Ising model on the close-packed bilayer, with J₁, J₁′ and J₃′

The infinite close-packed bilayer consists of the integer points (x, y, z) with z = 0 or 1 and x − y ≡ z mod 3, with metric R² = x² + xy + y² + 2z². Each site has a spin σ = ±1, and H = Σ J σᵢσⱼ, counting each pair once, with couplings labelled by symmetry class.

class | R² | example | pairs per site
1 | 3 | (0,0,0) to (1,1,0), Δz = 0 | 3
1′ | 3 | (0,0,0) to (1,0,1), Δz = ±1 | 3/2
3′ | 9 | (0,0,0) to (2,1,1), Δz = ±1 | 3

Bound the ground-state energy per site, E₀, for (J₁, J₁′, J₃′) = (3, 1, −1), (4, −1, 1), (2, −2, −1) and (3, 1, 1).

With spatial averages C = ⟨σᵢσⱼ⟩, the energy per site is E = 3J₁C₁ + (3/2)J₁′C₁′ + 3J₃′C₃′. An inequality that holds in every state of a small cluster can be averaged over all the cluster's symmetry images. That makes it a linear constraint on these moments in any configuration, periodic or not. Below, a, b, c, … are the values on a cluster's sites, in order, and brackets give the classes of their pairs. Each step adds a constraint that the last optimum violates, and minimizes E again. The steps were picked from a wider search, with the final certificate known.

For (3, 1, −1), E = 9C₁ + (3/2)C₁′ − 3C₃′. Term by term, E ≥ −27/2 at the moments (C₁, C₁′, C₃′) = (−1, −1, 1).
On the equilateral triangle a (0,0,0), b (1,1,0), c (−1,2,0) [all pairs in class 1], ⟨(a+b+c)²⟩ = 3 + 6C₁ ≥ 1, as the sum is odd, so L₁ = 1 + 3C₁ ≥ 0. It was −2 at the last optimum; now linear programming gives E ≥ −15/2 at (−1/3, −1, 1).
On the triangle a (0,0,0), b (−1,2,0), c (2,1,1) [ab in class 1; ac, bc in 3′], (a+b−c)² ≥ 1 gives L₂ = 1 + C₁ − 2C₃′ ≥ 0. It was −4/3; now E ≥ −11/2 at (−1/3, −1, 1/3).
On (0,0,0), (1,1,0), (1,0,1) [ab in 1; ac, bc in 1′], (a+b+c)² ≥ 1 gives L₃ = 1 + C₁ + 2C₁′ ≥ 0. It was −4/3; now E ≥ −9/2 at (−1/3, −1/3, 1/3).
The certificate is E + 9/2 = (9/4)L₁ + (3/2)L₂ + (3/4)L₃, in which no term is negative. From above, a search of periodic cells suggests σ = −1 only where y + 2z ≡ 0, 1 mod 4 (8-site cell). Per cell 16 of 24, 8 of 12 and 8 of 24 pairs are antiparallel, which matches the optimum, so E₀ = −9/2.
Relative to the ordering energy (a uniformly random configuration’s energy minus this one’s), 9/2, the gap went 200%, 67%, 22%, 0, and dropping one constraint reopens it to 100% (L₁), 44% (L₂) or 22% (L₃). For general couplings the multipliers are (4J₁ − J₁′ + 2J₃′)/4 on L₁, −3J₃′/2 on L₂ and 3J₁′/4 on L₃. Varying J₁′ alone, the proof holds for 0 ≤ J₁′ ≤ 10. Below 0 the structure is beaten by σ = −1 only where x + y + z ≡ 0 mod 2 (4-site cell), with moments (−1/3, 1/3, 1/3).

For (4, −1, 1), E = 12C₁ − (3/2)C₁′ + 3C₃′. With L₁ to L₃, E ≥ −17/2 at (−1/3, 1, −1).
On the sites of L₂, (a+b+c)² ≥ 1 gives L₄ = 1 + C₁ + 2C₃′ ≥ 0. It was −4/3; now E ≥ −13/2 at (−1/3, 1, −1/3).
On the sites of L₃, (a+b−c)² ≥ 1 gives L₅ = 1 + C₁ − 2C₁′ ≥ 0. It was −4/3; now E ≥ −11/2 at (−1/3, 1/3, −1/3).
The certificate is E + 11/2 = (13/4)L₁ + (3/2)L₄ + (3/4)L₅. Take σ = −1 only where y ≡ 0, 1 mod 4 (8-site cell). Per cell 16 of 24, 4 of 12 and 16 of 24 pairs are antiparallel, which matches the optimum, so E₀ = −11/2.
Relative to the ordering energy, 11/2, the gap went 55%, 18%, 0, and dropping one constraint reopens it to 118% (L₁), 36% (L₄) or 18% (L₅). As C₁′ = 1/3 + (1/6)L₁ − (1/2)L₅, any configuration within ε of E₀ has 1/3 − (2/3)ε ≤ C₁′ ≤ 1/3 + (2/39)ε.

For (2, −2, −1), E = 6C₁ − 3C₁′ − 3C₃′. With L₁ to L₅, E ≥ −4 at (−1/3, 1/3, 1/3).
The certificate is E + 4 = L₁ + (3/2)L₂ + (3/2)L₅. Take σ = −1 only where x + y + z ≡ 0 mod 2 (4-site cell). Per cell 8 of 12, 2 of 6 and 4 of 12 pairs are antiparallel, which matches the optimum, so E₀ = −4.
Relative to the ordering energy, 4, dropping one constraint reopens the gap to 50% (L₁), 50% (L₂) or 50% (L₅). The simpler choice of σ = +1 everywhere has moments (1, 1, 1), so the certificate's nonzero term is L₁ = 4, and it lies 4 above the lower bound.

For (3, 1, 1), E = 9C₁ + (3/2)C₁′ + 3C₃′. With L₁ to L₅, E ≥ −9/2 at (−1/3, −1/3, −1/3).
The certificate is E + 9/2 = (9/4)L₁ + (3/4)L₃ + (3/2)L₄. Take σ = −1 only where x + y ≡ 0 mod 2 (4-site cell). Per cell 8 of 12, 4 of 6 and 8 of 12 pairs are antiparallel, which matches the optimum, so E₀ = −9/2.
Relative to the ordering energy, 9/2, dropping one constraint reopens the gap to 100% (L₁), 22% (L₃) or 44% (L₄). For general couplings the multipliers are (4J₁ − J₁′ − 2J₃′)/4 on L₁, 3J₁′/4 on L₃ and 3J₃′/2 on L₄. Varying J₃′ alone, the proof holds for 0 ≤ J₃′ ≤ 11/2. Below 0 the structure is beaten by σ = −1 only where y + 2z ≡ 0, 1 mod 4 (8-site cell), with moments (−1/3, −1/3, 1/3). Above 11/2 it is beaten by σ = −1 only where z ≡ 1 mod 2 (2-site cell), with moments (1, −1, −1).

The searches whose results were kept took 0.6 s.